Three lower bounds compared for a quadratic-plus-quartic potential on the line

A particle on the line has H = −d²/dx² + V with V = 2x⁴ + 9x² (ħ²/2m = 1). E₀ is its lowest energy. Bound E₀ by a solvable potential, by a factorization and by Temple's inequality.

Bounds are rounded outwards (lower ones down, upper ones up), and energy variances are rounded up. Gaps, percentages and ratios of misses come from the rounded numbers as printed.

The ground state has no node, so work among even states. By symmetry all formulas are written for x > 0.

The harmonic potential V₀ = 625x²/64 has levels eₙ = (25/8)(4n + 1). Since
  V − V₀ + 2/25 = 2x⁴ − 49x²/64 + 2/25 = 2(x² − 1/5)² + 11x²/320 ≥ 0
min–max gives E₀ ≥ 25/8 − 2/25 = 609/200.

For real W(x), integrating ‖ψ′ + Wψ‖² by parts gives H = A†A + U, with A = d/dx + W and U = V + W′ − W² (W(0) = 0 leaves no boundary term). As A†A ≥ 0, E₀ ≥ inf U, and a number lies under U if the difference can be written with no negative term. With W = bx² + ax, U = (2 − b²)x⁴ − 2abx³ + (9 − a²)x² + 2bx + a, and inf U is largest near a = 3.10 and b = 0.175. For W = x²/5 + 31x/10,
  W′ = 2x/5 + 31/10 and W² = x⁴/25 + 31x³/25 + 961x²/100
  U = 49x⁴/25 − 31x³/25 − 61x²/100 + 2x/5 + 31/10
  U − 31/10 = 49x⁴/25 − 31x³/25 − 61x²/100 + 2x/5 = x(x − 3/5)²(49x/25 + 10/9) + x³/1125 + 133x²/7500 ≥ 0
so E₀ ≥ 31/10 = 3.1.

Let E₁ be the next level in this sector. The harmonic potential V₀ = 49x²/4 has levels eₙ = (7/2)(4n + 1). Since
  V − V₀ + 4/3 = 2x⁴ − 13x²/4 + 4/3 = 2(x² − 13/16)² + 5/384 ≥ 0
min–max gives E₁ ≥ 35/2 − 4/3 = 97/6. If E₁ ≥ ρ, then (H − E₀)(H − ρ) ≥ 0, so a state of mean energy η < ρ and variance σ² gives Temple's bounds η − σ²/(ρ − η) ≤ E₀ ≤ η.

For ψ = φ = e^(−5x²/3), (H − 10/3)ψ = (2x⁴ − 19x²/9)φ. Averaging over the normalized φ², ⟨xⁿ⁺²⟩/⟨xⁿ⟩ = 3(n + 1)/20, so ⟨x²⟩ = 3/20, ⟨x⁴⟩ = 27/400, ⟨x⁶⟩ = 81/1600 and ⟨x⁸⟩ = 1701/32000. Then
  (ψ, (H − 10/3)ψ) = ⟨2x⁴ − 19x²/9⟩ = 27/200 − 19/60 = −109/600
  ‖(H − 10/3)ψ‖² = ⟨4x⁸ − 76x⁶/9 + 361x⁴/81⟩ = 1701/8000 − 171/400 + 361/1200 = 2063/24000
so η = 10/3 − 109/600 = 1891/600 and σ² = 2063/24000 − (109/600)² < 0.053. Thus E₀ ≥ 1891/600 − 0.053/(97/6 − 1891/600) > 3.1475.

So 3.1475 ≤ E₀ ≤ 3.1517, a gap of 0.13% of the zero-point energy. Numerically (uncertified) E₀ ≈ 3.14961. On the same scale the lower bounds 3.0450, 3.1000 and 3.1475 miss it by 3.3%, 1.6% and 0.067%, and the upper by 0.066%. Here Temple's inequality comes 0.04961/0.00211 ≈ 24 times closer than the factorization.